Critical couplings of the tail 1/r¹² outside a hard core in two dimensions, from Birman–Schwinger traces

In the continuum in two dimensions, H = −∇² − g v(r) (ħ = 1, mass ½), with v(r) = 1/r¹² outside a hard core at r = 1, where the wavefunction vanishes. Bound states with |m| = 1 appear at couplings g₁ < g₂ < …. Bound the first two from the sums Tₙ = Σⱼ gⱼ⁻ⁿ, then repeat for |m| = 2 and for |m| = 3.

Bounds are rounded outwards (lower ones down, upper ones up). Percentages come from the printed numbers.

At zero energy the decaying radial function is f/r, with f″ − f′/r = −g v f and f(∞) = 1. It fits the core when the Jost function D(g) = f(1) vanishes. In f = Σ(−g)ⁿfₙ, with f₀ = 1, the step from v fₙ to fₙ₊₁ turns r^(−p) into r^(2−p)/((p − 2)p). With D = Σ(−g)ⁿdₙ:

v f₀ = 1/r¹²
f₁ = 1/(120r¹⁰)
d₁ = 1/120 ≈ 0.008333333
v f₁ = 1/(120r²²)
f₂ = 1/(52800r²⁰)
d₂ = 1/52800 ≈ 0.00001893939
v f₂ = 1/(52800r³²)
f₃ = 1/(50688000r³⁰)
d₃ = 1/50688000 ≈ 1.972854×10⁻⁸
d₄ = 1/85155840000, d₅ = 1/221405184000000, d₆ ≈ 1.214141×10⁻¹⁸

Decimals are shown rounded, and later steps use unrounded values. D is the determinant Π(1 − g/gⱼ) of a positive kernel, so T₁ = d₁, T₂ = d₁T₁ − 2d₂, and so on by Newton's identities:

T₂ = 1/14400 − 1/26400 = 1/31680 ≈ 0.00003156566
T₃ = 1/3801600 − 1/6336000 + 1/16896000 = 1/6082560 ≈ 1.644045×10⁻⁷
T₄ = 1/729907200 − 1/1672704000 + 1/6082560000 − 1/21288960000 = 1/1124057088 ≈ 8.896345×10⁻¹⁰
T₅ ≈ 4.847368×10⁻¹², T₆ ≈ 2.644872×10⁻¹⁴

Positivity means Tₙ^(−1/n) < g₁ < Tₙ₋₁/Tₙ. By Bonferroni's inequalities, the first zero of D cut off at order n is a lower bound for odd n and an upper one for even n. A validated node count gives 183.206073 < g₁ < 183.206074, and brackets give each printed bound's relative error, from the middle of that interval.

n | Tₙ^(−1/n) | Tₙ₋₁/Tₙ | zero at order n
1 | 120 (34%) | none | 120 (34%)
2 | 177.9 (2.9%) | 264 (44%) | none
3 | 182.54 (0.36%) | 192.0 (4.8%) | 179.5 (2.0%)
4 | 183.10 (0.058%) | 184.8 (0.87%) | 183.50 (0.16%)
5 | 183.188 (0.0099%) | 183.53 (0.18%) | 183.191 (0.0082%)
6 | 183.2029 (0.0017%) | 183.275 (0.038%) | 183.20660 (0.00029%)

Four traces also define a 2×2 Ritz problem, (T₁ − gT₂)(T₃ − gT₄) = (T₂ − gT₃)², or g² − 2112g + 354816 = 0. Its roots G₁ ≈ 184.037 and G₂ ≈ 1928.0 give g₁ ≤ 184.04, 1.9 times closer than T₃/T₄, and g₂ ≤ 1928. Taking G₂⁻⁴ ≈ 7.24×10⁻¹⁴ out of T₄ raises that trace's bound from 183.1036 to g₁ ≥ 183.1074, which removes 3.7% of its error. Taking G₁⁻² ≈ 0.000029525 out of T₂ gives g₂ ≥ 700, which is 18% below the node count's g₂ ≈ 849.64.

For |m| = 2, the divisor is (p − 2)(p + 2):
v f₀ = 1/r¹²
f₁ = 1/(140r¹⁰)
d₁ = 1/140 ≈ 0.007142857
v f₁ = 1/(140r²²)
f₂ = 1/(67200r²⁰)
d₂ = 1/67200 ≈ 0.00001488095
v f₂ = 1/(67200r³²)
f₃ = 1/(68544000r³⁰)
d₃ = 1/68544000 ≈ 1.458917×10⁻⁸
d₄ = 1/120637440000
T₂ = 1/19600 − 1/33600 = 1/47040 ≈ 0.00002125850
T₃ = 1/6585600 − 1/9408000 + 1/22848000 = 1/11195520 ≈ 8.932144×10⁻⁸
T₄ = 1/1567372800 − 1/3161088000 + 1/9596160000 − 1/30159360000 = 13/33102913536 ≈ 3.927147×10⁻¹⁰
Then g² − 2448g + 502656 = 0, so 224.64 ≤ g₁ ≤ 226.3 and, from T₂, 762 ≤ g₂ ≤ 2222.

For |m| = 3, the divisor is (p − 2)(p + 4):
v f₀ = 1/r¹²
f₁ = 1/(160r¹⁰)
d₁ = 1/160 = 0.00625
v f₁ = 1/(160r²²)
f₂ = 1/(83200r²⁰)
d₂ = 1/83200 ≈ 0.00001201923
v f₂ = 1/(83200r³²)
f₃ = 1/(89856000r³⁰)
d₃ = 1/89856000 ≈ 1.112892×10⁻⁸
d₄ = 1/165335040000
T₂ = 1/25600 − 1/41600 = 1/66560 ≈ 0.00001502404
T₃ = 1/10649600 − 1/13312000 + 1/29952000 = 1/19169280 ≈ 5.216680×10⁻⁸
T₄ = 1/3067084800 − 1/5537792000 + 1/14376960000 − 1/41333760000 = 7/36682334208 ≈ 1.908276×10⁻¹⁰
Then g² − 2808g + 688896 = 0, so 269.06 ≤ g₁ ≤ 271.7 and, from T₂, 825 ≤ g₂ ≤ 2537.

In these two cases node counts give g₁ ≈ 224.83 and 269.38, and g₂ ≈ 940.45 and 1034.2, so g₂/g₁ goes from 4.64 to 4.18 and 3.84. Bargmann's 1/T₁ now falls short of g₁ by 38% and 41%, and T₂^(−1/2) by 3.5% and 4.2%. Since 271.7 < 700, the first |m| = 3 level binds before the second |m| = 1 level.